Barta's bound for the XXZ model on a 13-site fragment of the kagome lattice

For 13 spins 1/2, H = Σ (−SᵢˣSⱼˣ − SᵢʸSⱼʸ + 2 SᵢᶻSⱼᶻ) over 17 bonds: the path 5–6–…–10, 1–3, 2–4, 3–6, 3–7, 4–8, 4–9, 5–11, 6–11, 7–12, 8–12, 9–13, 10–13. Bound the lowest energy E with total Sᶻ = 1/2, and the step from E to the lowest energy with Sᶻ = 3/2.

Bounds are rounded outwards (lower ones down, upper ones up) unless marked “about”, and the stars' minima are rounded down. Errors and the step's range come from the printed bounds.

Every exchange element is −1/2, though the graph has odd loops, so E ≥ min Hψ/ψ for any ψ > 0 on the 1716 configurations with 6 spins down. If a counts antiparallel bonds, ψ = 1 has Hψ/ψ = 8.5 − 1.5a. As a is at most 12 and averages 17×2×6×7/(13×12) = 119/13, −9.5 ≤ E ≤ −5.230.

Take ψ = tᵃ with t = 1.43. Exchanging an antiparallel bond's spins adds −½t^(the change in a) to the diagonal energy. The worst configuration at each a:
a | configurations | down spins of the worst | Hψ/ψ
12 | 187 | {1,2,5,7,8,10} | −3.5 − ½(8 + 2t⁻¹ + 2t⁻²) ≥ −8.689
11 | 272 | {2,5,6,7,8,10} | −2.5 − ½(2t + 7 + t⁻¹ + t⁻²) ≥ −8.025
10 | 306 | {1,4,5,6,8,9} | −1.5 − ½(5t² + 3 + t⁻¹ + t⁻²) ≥ −8.707
9 | 368 | {1,3,4,5,8,9} | −0.5 − ½(5t² + 2t + 2) ≥ −8.043
8 | 266 | {1,4,5,8,9,11} | 0.5 − ½(t⁴ + 7t²) ≥ −8.748
7 | 160 | {4,5,8,9,11,12} | 1.5 − ½(t⁴ + 6t²) ≥ −6.726
6 | 98 | {2,4,5,8,9,11} | 2.5 − ½(t⁴ + 5t²) ≥ −4.704
5 | 36 | {1,2,3,7,8,12} | 3.5 − ½(2t⁴ + t³ + t + 1) ≥ −3.359
4 | 17 | {5,6,9,10,11,13} | 4.5 − ½(2t⁴ + 2t³) ≥ −2.606
3 | 4 | {1,2,3,5,6,11} | 5.5 − ½(t⁴ + t³ + t²) ≥ 0.924
2 | 2 | {1,3,5,6,7,11} | 6.5 − ½(t⁴ + t²) ≥ 3.386
So E ≥ −8.748. Raising t worsens the row a = 8, and lowering it a = 12. Numerically, those values of a hold 0.54% and 71% of the true state's weight.

For comparison, a star of d bonds with Sᶻ = m has its lowest level at −Δ/4 − ½√((d+1)²/4 + (Δ² − 1)m²) if |m| ≤ (d − 1)/2, where Δ = 2 is the zz coupling. Its polarized states, at Δd/4, lie higher. H is half the sum of the stars of 1, 2, 3 and 4 bonds around every site, with the minima −0.5 − 2/4, −0.5 − ½√(1.5² + 3×0.5²), −0.5 − ½√(2² + 3×1²) and −0.5 − ½√(2.5² + 3×1.5²), so E ≥ ½(−2×1 − 5×1.367 − 2×1.823 − 4×2.303) = −10.8465.

The eigenvector certifies −7.84499 ≤ E ≤ −7.84498. Barta's and Rayleigh's bounds, each optimized, with parameters counted after symmetry and errors relative to that upper end:
  tᵃ (1 parameter): −8.693 (11%) and −7.560 (3.6%)
  a factor per bond and site (13 parameters): −8.209 (4.6%) and −7.776 (0.88%)
  + pairs at distance 2 (21 parameters): −8.003 (2.0%) and −7.824 (0.27%)
  + all pairs (30 parameters, 0.1 s): −7.959 (1.5%) and −7.8406 (0.056%)
Rayleigh's best t is about 1.851, and at its unrounded value Barta's bound is about −17.4.

With 5 spins down, such functions give [−7.572, −7.412]. So by them alone the step lies between −7.572 + 7.8406 = 0.2686 and −7.412 + 7.959 = 0.547. That sector's eigenvector certifies [−7.41374, −7.41373], and the two eigenvectors narrow the difference to [0.43124, 0.43126].